Lower bounds from spin-reflection positivity for a C₁₂H₁₂ non-Kekulé diradical with one square in the Hubbard model

The molecule is C₁₂H₁₂, with the SMILES [CH2]C(=C)C(=C)C=C1C(=C)C=C1[CH2]. Its 12 carbons, numbered in that order, have one π orbital each, and the 12 bonds are 1–2–3, 4–5, 6–7–8–9, 10–11–12, 2–4, 4–6, 7–11 and 8–10. The Hamiltonian is H = −t Σ hᵢⱼ + U Σ nᵢ↑nᵢ↓, where hᵢⱼ = Σσ (c†ᵢσ cⱼσ + h.c.) hops along a bond. Here t = 1 and U = 4, so energies are in units of t.

E(M) is the lowest energy of this finite lattice model with 12 π electrons and Sᶻ = M, that is, with total spin at least M. We certify these energies and the spin gap.

Bounds are rounded outwards (lower ones down, upper ones up), unless marked ≈. Differences and percentages come from the printed numbers, and errors marked < are rounded up.

Atoms 1, 3, 4, 7, 9, 10 and 12 form one sublattice, against five in the other, and we start from half the difference, M = 1. Exchange particles and holes for the down spins, with a sign on one sublattice. A state becomes a 792×792 matrix W, indexed by the occupations a of seven up electrons and b of seven down holes. H acts as L(W) = TW + WT + D∘W, where T is the spinless hopping, ∘ multiplies entries, and D(a, b) = 28 − 4a·b. The cross term is minus a Gram matrix.

Replacing a Hermitian W by |W| can't raise that term and changes no other, so some lowest state has W₀ ⪰ 0 (Lieb). If W ≻ 0 and L(W) ⪰ eW, then E(1) tr(W₀W) = tr(W₀L(W)) ≥ e tr(W₀W). This matrix form of Barta's bound needs only 792×792 factorizations for 627,264 amplitudes. The Hückel levels are ±2.386, ±1.972, ±1.091, ±1, ±0.477 and 0 (twice). W = 1 has L(W) = 2T, so the lowest seven give e ≈ 2×(−6.926) = −13.852. The best determinant found gives −5.40662 and a converged Lanczos vector −6.42347. Errors below are measured from the latter, as shares of the correlation energy between the two, 1.01685.

The matrix exp(−βT) is a projected spin-density-wave state, and multiplying its entries by exp(−gD), a Gutzwiller factor, keeps it positive. With tr W² = 1 and δ = 10⁻⁷ added to the diagonal, the largest e and the Rayleigh quotient bracket E(1) (a dash is below −100):

β | g = 0 | g = 0.05 | g = 0.1 | g = 0.2 | g = 0.3
0.3 | [−8.4, −4.8] | [−9.1, −4.4] | [−9.7, −3.9] | [−10.8, −2.9] | [−11.7, −2.0]
0.5 | [−21, −5.53] | [−7.8, −5.50] | [−8.1, −5.2] | [−9.4, −4.2] | [−10.6, −3.1]
0.7 | [−64, −5.3] | [−17, −5.76] | [−7.32, −5.78] | [−8.5, −5.0] | [−9.8, −3.9]
1.5 | [–, −3.9] | [−50, −5.1] | [−19, −5.83] | [−8.5, −6.05] | [−8.7, −5.2]
3 | [–, −3.0] | [−69, −4.3] | [−30, −5.3] | [−14.5, −6.03] | [−11.8, −5.47]
10 | [–, −2.6] | [–, −4.0] | [–, −5.1] | [–, −5.91] | [–, −5.45]

The best lower bound here, at β = 0.7 and g = 0.1, errs by 88%, and the best upper bound, at β = 1.5 and g = 0.2, by 37%. Lanczos vectors grown from W = 1 needn't be positive, so δ is tuned for their lower bounds.

steps | least eigenvalue of W | δ | E(1) ≥ | error | E(1) ≤ | error
4 | −0.02 | 0.03 | −8.41 | 195% | −5.399 | 101%
8 | −0.01 | 0.03 | −8.44 | 198% | −6.155 | 26%
12 | −0.01 | 0.1 | −10.05 | 357% | −6.339 | 8.3%
16 | −0.01 | 0.3 | −11.84 | 533% | −6.398 | 2.5%
24 | −0.002 | 0.01 | −11.19 | 469% | −6.42270 | 0.076%
32 | −2×10⁻⁵ | 3×10⁻⁴ | −7.49 | 105% | −6.42346 | 0.00098%
48 | −10⁻¹⁰ | 10⁻⁵ | −6.87 | 44% | −6.42347 | <0.0010%

After 112 Lanczos steps, W's eigenvalues begin 0.704, 0.295, 0.231, 0.219 and 0.203, and one of the 792 is below 10⁻⁷. With δ = 10⁻¹⁰ it proves −6.42349 ≤ E(1) ≤ −6.42347, in 13 s. Other sectors go the same way.

M | size of W | free electrons | E(M) ≥ | E(M) ≤ | E(M) − E(M − 1)
0 | 924 | −13.852 | −6.4235 | −6.4234 | –
1 | 792 | −13.852 | −6.4235 | −6.4234 | [−0.0001, 0.0001]
2 | 495 | −12.898 | −6.0372 | −6.0371 | [0.3862, 0.3864]
3 | 220 | −10.898 | −5.1201 | −5.1200 | [0.9170, 0.9172]
4 | 66 | −8.716 | −4.1137 | −4.1136 | [1.0063, 1.0065]
5 | 12 | −4.772 | −2.2395 | −2.2394 | [1.8741, 1.8743]
6 | 1 | 0.000 | 0.0000 | 0.0000 | [2.2394, 2.2395]

So E(1) belongs to a triplet, no state lies more than 0.0001 below it, and the lowest state of higher spin is 0.3862 to 0.3864 above it, against 0.954 for free electrons.